Excited levels of a Coulomb, logarithmic and linear potential for bottom–charm mesons, bounded by tangent power laws

In the continuum in three dimensions, H = −0.4∇² + V(r), in GeV and GeV⁻¹, for a reduced mass of 1.25, with V(r) = −0.25/r + 0.4 ln r + 0.1r. A level (n,ℓ) has n radial nodes and angular momentum ℓ. Bound (0,5), (1,4), (2,2), (3,1), (2,3), (1,5), (0,8), (2,8) and (0,12), with errors relative to each level's kinetic energy.

Bounds are rounded outwards (lower ones down, upper ones up). Errors and gaps come from the printed numbers.

Here V′ = 0.05(5/r² + 8/r + 2) is positive, and V″ = −0.1(5 + 4r)/r³. If V is a convex function of h(r), each tangent c + a h lies below V and bounds every level from below, by min–max. Concavity gives upper bounds. Any contact radius t is valid. The tables round the best t, and give the tangent's a and c, the level in the potential a h, and the bound that results. Errors are measured from the middle of the node count's intervals, in the last table.

For h = −1/r, rV″ + 2V′ = 0.4/r + 0.2 is positive, so V is convex in h. Then a = 0.05(5 + 8t + 2t²) and c = 0.2(2 + t + 2 ln(t)). The Coulomb levels give E ≥ c − 0.625a²/N², with N = n + ℓ + 1. This is best where t³V′ = 0.05t(5 + 8t + 2t²) equals 0.8N².
level | N | t | a | c | level of a h | lower | error
(0,5) | 6 | 5.4 | 5.326 | 2.1546 | −0.4925 | 1.662 | 9.4%
(1,4) | 6 | 5.4 | 5.326 | 2.1546 | −0.4925 | 1.662 | 27%
(2,2) | 5 | 4.7 | 4.339 | 1.9590 | −0.4707 | 1.488 | 49%
(3,1) | 5 | 4.7 | 4.339 | 1.9590 | −0.4707 | 1.488 | 64%
(2,3) | 6 | 5.4 | 5.326 | 2.1546 | −0.4925 | 1.662 | 42%
(1,5) | 7 | 6.1 | 6.411 | 2.3433 | −0.5242 | 1.819 | 24%
(0,8) | 9 | 7.4 | 8.686 | 2.6806 | −0.5821 | 2.098 | 6.7%
(2,8) | 11 | 8.6 | 11.086 | 2.9807 | −0.6348 | 2.345 | 26%
(0,12) | 13 | 9.8 | 13.774 | 3.2730 | −0.7016 | 2.571 | 4.9%

For h = r², rV″ − V′ = −0.75/r² − 0.8/r − 0.1 is negative, so V is concave in h. Then a = 0.025(5 + 8t + 2t²)/t³ and c = 0.025(−15/t − 8 + 2t + 16 ln(t)). The oscillator gives E ≤ c + M√(0.4a), with M = 4n + 2ℓ + 3. This is best where t³V′ = 0.05t(5 + 8t + 2t²) equals 0.2M².
level | M | t | a | c | level of a h | upper | error
(0,5) | 13 | 5.8 | 0.015207 | 0.7285 | 1.0139 | 1.743 | 6.6%
(1,4) | 15 | 6.4 | 0.013172 | 0.8039 | 1.0888 | 1.893 | 17%
(2,2) | 15 | 6.4 | 0.013172 | 0.8039 | 1.0888 | 1.893 | 28%
(3,1) | 17 | 7.1 | 0.011359 | 0.8862 | 1.1459 | 2.033 | 33%
(2,3) | 17 | 7.1 | 0.011359 | 0.8862 | 1.1459 | 2.033 | 24%
(1,5) | 17 | 7.1 | 0.011359 | 0.8862 | 1.1459 | 2.033 | 14%
(0,8) | 19 | 7.7 | 0.010141 | 0.9528 | 1.2101 | 2.163 | 4.1%
(2,8) | 27 | 10.1 | 0.0070324 | 1.1929 | 1.4320 | 2.625 | 14%
(0,12) | 27 | 10.1 | 0.0070324 | 1.1929 | 1.4320 | 2.625 | 2.7%

For h = r, V″ = −0.1(5 + 4r)/r³ is negative, so V is concave in h. Then a = 0.05(5/t² + 8/t + 2) and c = 0.1(−5/t − 4 + 4 ln(t)). By scaling, E ≤ c + 0.4ε(2.5a)^(2/3), where ε is a node-count bound for −∇² + r.
level | ε | t | a | c | level of a h | upper | error
(0,5) | 6.4931 | 5.7 | 0.17787 | 0.2085 | 1.5131 | 1.722 | 2.4%
(1,4) | 6.9993 | 6.2 | 0.17102 | 0.2492 | 1.5889 | 1.839 | 6.4%
(2,2) | 6.8689 | 6.1 | 0.172292 | 0.2413 | 1.5671 | 1.809 | 12%
(3,1) | 7.4057 | 6.6 | 0.16635 | 0.2791 | 1.6504 | 1.930 | 15%
(2,3) | 7.5047 | 6.7 | 0.16527 | 0.2862 | 1.6653 | 1.952 | 9.5%
(1,5) | 7.637 | 6.9 | 0.16322 | 0.3001 | 1.6806 | 1.981 | 5.1%
(0,8) | 8.3982 | 7.7 | 0.156165 | 0.35155 | 1.79444 | 2.1460 | 1.3%
(2,8) | 10.383 | 9.7 | 0.143894 | 0.45730 | 2.10074 | 2.559 | 4.2%
(0,12) | 10.645 | 10 | 0.142500 | 0.47103 | 2.13981 | 2.6109 | 0.73%

A validated node count gives the true levels. They are shown with the gap between the best bounds above, the uncertified kinetic energy and mean radius, and the local power 1 + rV″/V′ there:
level | E between | envelope gap | ⟨T⟩ | ⟨r⟩ | power
(0,5) | 1.7097 and 1.7098 | 12% | 0.506 | 5.66 | 0.52
(1,4) | 1.8047 and 1.8048 | 33% | 0.533 | 6.18 | 0.55
(2,2) | 1.7454 and 1.7455 | 61% | 0.529 | 6.03 | 0.54
(3,1) | 1.8462 and 1.8463 | 79% | 0.558 | 6.56 | 0.56
(2,3) | 1.8991 and 1.8992 | 52% | 0.559 | 6.70 | 0.57
(1,5) | 1.9524 and 1.9525 | 29% | 0.563 | 6.85 | 0.58
(0,8) | 2.13843 and 2.13844 | 8.0% | 0.600 | 7.65 | 0.61
(2,8) | 2.5296 and 2.5297 | 31% | 0.701 | 9.73 | 0.68
(0,12) | 2.60569 and 2.60570 | 5.6% | 0.713 | 10.0 | 0.68

Of the eight steps between these levels in order of energy, the envelopes prove (1,5) < (0,8), (0,8) < (2,8) and (2,8) < (0,12). Convexity in −1/r itself (Baumgartner–Grosse–Martin) puts (1,4) above (0,5), (2,3) above (1,4) and (3,1) above (2,2), in fact by 0.095, 0.094 and 0.10. Concavity in r² puts (2,2) below (1,4), (3,1) below (2,3) and (2,3) below (1,5), in fact by 0.059, 0.053 and 0.053.